25 particles with the Riesz repulsion 1/r² in a periodic 3D cell

25 identical classical particles lie in a periodic cell of volume 25, which is a right prism over a 60° rhombus, with c/a = √(8/3). They and their images interact by v(r) = 1/r², in a uniform neutralizing background. Enclose e₀, the least value of the energy per particle e.

Bounds, including those on the frustration, are rounded outwards (lower ones down, upper ones up). Gaps come from the printed bounds.

The edges are 2.605, 2.605, 4.254, and the wave exp(2πik·x) with indices (n₁ n₂ n₃) has k² = q/162.865, where q = 32n₁² + 32n₂² + 9n₃² − 32n₁n₂. Take Ewald's split v = s + w with s = ∫ exp(−τr²) dτ over τ > π, and let a hat denote the Fourier transform. Then e = b + ½ Σ s(r) + ½ Σ m ŵ(k). The first sum is over a particle's partners and images, averaged over particles, and the second over k ≠ 0, with m = |Σ exp(2πik·x)|²/625. The constant is b = [−ŝ(0) − w(0)]/2 = −4.71239. Both sums are nonnegative, so e₀ ≥ −4.713.

A Bravais lattice fits if its reciprocal basis has integer indices with determinant ±25. The best found are:
basis | q | first three r (partners) | ½ Σ s | ½ Σ m ŵ | e, at most
(1 0 4) (1 −1 −3) (2 2 −3) | 176, 177, 209 | 1.019 (2), 1.071 (2), 1.081 (2) | 0.10199 | 0.09089 | −4.5195
(1 2 −2) (2 2 3) (2 −1 1) | 132, 209, 233 | 0.987 (2), 0.998 (2), 1.083 (2) | 0.1275 | 0.1220 | −4.4628
(2 2 1) (1 −1 −3) (1 2 −4) | 137, 177, 240 | 0.942 (2), 1.051 (2), 1.117 (2) | 0.13065 | 0.12060 | −4.4611
(2 2 −1) (1 0 4) (2 −1 0) | 137, 176, 224 | 0.953 (2), 1.058 (2), 1.091 (2) | 0.13026 | 0.12181 | −4.4603
None of 304 numerical descents beats the first.

Following Delsarte and Yudin, move a function g(x) = Σ g_k cos(2πk·x)/25 from the first sum to the second. Both stay nonnegative if g lies below s summed over images and g_k ≥ −ŵ(k), and the bound rises by [g₀ − g(0)]/2. Linear programs find g, and Taylor bounds on boxes prove the inequality. Gaps are relative to the 0.193 between b and the upper bound. Unused waves have g_k = 0, so their ½ Σ m ŵ is dropped, which is listed for the best trial on the same scale. The relaxed (dual) optimum can give an unused wave an impossible m ≤ −0.002, and the first with k² < 5.5 is named.
q up to | waves | lower bound | gap | dropped | violated | seconds
41 | 22 | −4.695 | 91% | 47% | m(1 1 2) = −0.30 | 0.2
113 | 66 | −4.633 | 59% | 47% | m(2 2 0) = −0.048 | 0.3
177 | 134 | −4.6076 | 46% | 19% | m(3 2 2) = −0.070 | 0.4
393 | 390 | −4.5375 | 9.3% | 0.11% | m(4 3 0) = −0.036 | 0.98
593 | 712 | −4.5351 | 8.1% | under 0.1% | m(5 3 0) = −0.036 | 4.6
761 | 1098 | −4.5349 | 8.0% | under 0.1% | m(5 5 0) = −0.030 | 7.6
So −4.5349 ≤ e₀ ≤ −4.5195.

Some waves of the best certificate, with m averaged over those related by symmetry (uncertified; 0 means zero within the solvers' tolerance):
indices | number | q | k | ŵ | ŵ + g_k | m, relaxed | m, trial
(0 0 1) | 2 | 9 | 0.235 | 7.43 | 7.56 | 0 | 0
(1 1 0) | 6 | 32 | 0.443 | 1.89 | 1.93 | 0 | 0
(0 0 2) | 2 | 36 | 0.470 | 1.59 | 1.63 | 0 | 0
(2 1 0) | 6 | 96 | 0.768 | 0.222 | 0.159 | 0 | 0
(2 1 1) | 12 | 105 | 0.803 | 0.173 | 0.111 | 0 | 0
(1 1 3) | 12 | 113 | 0.833 | 0.139 | 0.0897 | 0 | 0
(2 2 0) | 6 | 128 | 0.887 | 0.0931 | 0.0403 | 0 | 0
(2 1 2) | 12 | 132 | 0.900 | 0.0839 | 0.0321 | 0 | 0
(2 2 1) | 12 | 137 | 0.917 | 0.0737 | 0.0271 | 0 | 0
(0 0 4) | 2 | 144 | 0.940 | 0.0616 | 0.0307 | 0 | 0
(2 2 2) | 12 | 164 | 1.003 | 0.0372 | 0.0046 | 0 | 0
(1 1 4) | 12 | 176 | 1.040 | 0.0277 | 0 | 0.058 | 0.17
(2 1 3) | 12 | 177 | 1.042 | 0.0270 | 0 | 0.20 | 0.17
(2 2 3) | 12 | 209 | 1.133 | 0.0125 | 0 | 0.24 | 0.17
(3 2 0) | 12 | 224 | 1.173 | 0.00880 | 0 | 0.23 | 0.17
(0 0 5) | 2 | 225 | 1.175 | 0.00860 | 0.00029 | 0 | 0
(3 2 1) | 24 | 233 | 1.196 | 0.00713 | 0 | 0.084 | 0.17
(2 1 4) | 12 | 240 | 1.214 | 0.00606 | 0 | 0.036 | 0
(1 1 5) | 12 | 257 | 1.256 | 0.00410 | 0 | 0.087 | 0
(3 2 2) | 24 | 260 | 1.263 | 0.00383 | 0 | 0.047 | 0
(3 2 4) | 24 | 368 | 1.503 | 0.000344 | 0.0011 | 0 | 0.083
Over all waves, and from unrounded values, the trial's ½ Σ (ŵ + g_k) m is 13% of the gap, with 7% from (3 2 4), and its pairs' s − g is the rest.

The infinite fcc crystal has e = −4.53718. This cell provably frustrates it, by between 0.0022 and 0.018 per particle.